Replacing the long-range repulsion in [4]radialene by a short-range lower bound

The molecule is C₈H₈, with the SMILES C=C1C(=C)C(=C)C1=C. Its eight carbons, numbered in that order, have one π orbital each, and the eight bonds are 1–2–3–4, 5–6, 7–8, 2–7, 3–5 and 5–7. The Hamiltonian is H = −t Σ hᵢⱼ + U Σ nᵢ↑nᵢ↓ + Σ Vᵢⱼ(nᵢ − 1)(nⱼ − 1), where hᵢⱼ = Σσ (c†ᵢσ cⱼσ + h.c.) hops along a bond. Here t = 2.4 eV and U = 8 eV. The geometry is idealized as flat, with bonds of 1.4 Å, regular rings and radial bonds from the rings. The last sum has each pair of atoms once. At r Å apart, Vᵢⱼ is the screened form U/(2√(1 + 0.6117r²)) rounded to 0.01 eV, which at the shortest distances gives 2.70 eV at 1.40 Å, 2.17 eV at 1.98 Å and 1.77 eV at 2.59 Å.

E₀ is the lowest energy of this finite Pariser–Parr–Pople model with eight π electrons. How much of the repulsion can a short-range model keep, while staying below it as an operator?

Bounds are rounded outwards (lower ones down, upper ones up), and the uniform repulsion W is rounded down. Errors come from the printed numbers.

Up to one-body terms the repulsion is ½Σᵢⱼ Vᵢⱼnᵢnⱼ, with Vᵢᵢ = U. Its rows for inequivalent atoms are:
atom 1: 8.00, 2.70, 1.77, 1.42, 1.42, 1.03, 1.77, 1.42
atom 2: 2.70, 8.00, 2.70, 1.77, 2.17, 1.42, 2.70, 1.77

Put xᵢ = nᵢ − 1, so that Σxᵢ = 0; all eigenvalues below are on such neutral vectors. If V − W is positive semidefinite on them, dropping ½x·(V − W)x can only lower the energy. This is Onsager's argument, and it leaves the repulsion W and a one-body potential. The simpler model's ground state, tried in the full H, also gives an upper bound. A uniform on-site W can be as large as V's least eigenvalue, 4.563 eV, whose charge pattern is (0.17, −0.47, 0.47, −0.17, −0.47, 0.17, 0.47, −0.17). With W = 4.56 eV, the dropped term's mean in H's numerical ground state is spread over V's eigenvectors as follows.

eigenvalue v | ⟨x²⟩ along it | ½(v − 4.56)⟨x²⟩
4.563 | 0.5428 | 0.001
4.999 (2 modes together) | 1.0036 | 0.220
6.060 | 0.4377 | 0.328
6.397 | 0.1712 | 0.157
7.801 (2 modes together) | 0.1968 | 0.319

A small semidefinite program then chooses, for each of three ranges, a W that is positive semidefinite on neutral vectors and makes that mean nearly least, and V − W ⪰ 0 is checked exactly after rounding. The table has one entry of each symmetry class where some W isn't 0.

atom or pair | V | W on-site | W up to one bond | W up to two bonds
1 | 8.00 | 5.53 | 6.18 | 6.17
2 | 8.00 | 4.26 | 5.20 | 5.96
1–2 | 2.70 | 0 | 0.58 | 0.81
2–3 | 2.70 | 0 | 0.22 | 0.81
1–3 | 1.77 | 0 | 0 | 0.12
2–5 | 2.17 | 0 | 0 | 0.42

Each interacting model's energy is certified by Cholesky factorization in every spin sector, in about 3.9 s. The best determinant found, which breaks spin symmetry with |n↑ − n↓| up to 0.64, gives −12.832 eV, which is 1.748 eV above the last row's upper bound. Errors are measured from that bound, as shares of this correlation energy.

W | largest eigenvalue of V − W | dropped term's mean in H's state | Σ⟨nᵢ↑nᵢ↓⟩ in the simpler model | E₀ ≥ | E₀ ≤ | lower bound's error
none (Hartree) | 7.80 | 6.388 | 2.00 | −23.177 | −12.201 | 492%
uniform on-site | 3.24 | 1.025 | 1.30 | −15.687 | −14.491 | 63%
on-site | 2.79 | 0.730 | 1.25 | −15.357 | −14.531 | 44%
up to one bond | 1.42 | 0.299 | 1.21 | −14.889 | −14.571 | 18%
up to two bonds | 1.08 | 0.124 | 1.19 | −14.708 | −14.577 | 7.3%
all of V | 0.00 | 0.000 | 1.18 | −14.581 | −14.580 | –

Cutting V off in the fluctuations x, while keeping the one-body potential, isn't safe. Taking U alone or U and the bonds' Vᵢⱼ as W leaves least eigenvalues of −3.44 and −3.13 eV in V − W, and gives energies of about −11.950 and −14.497 eV, both above E₀.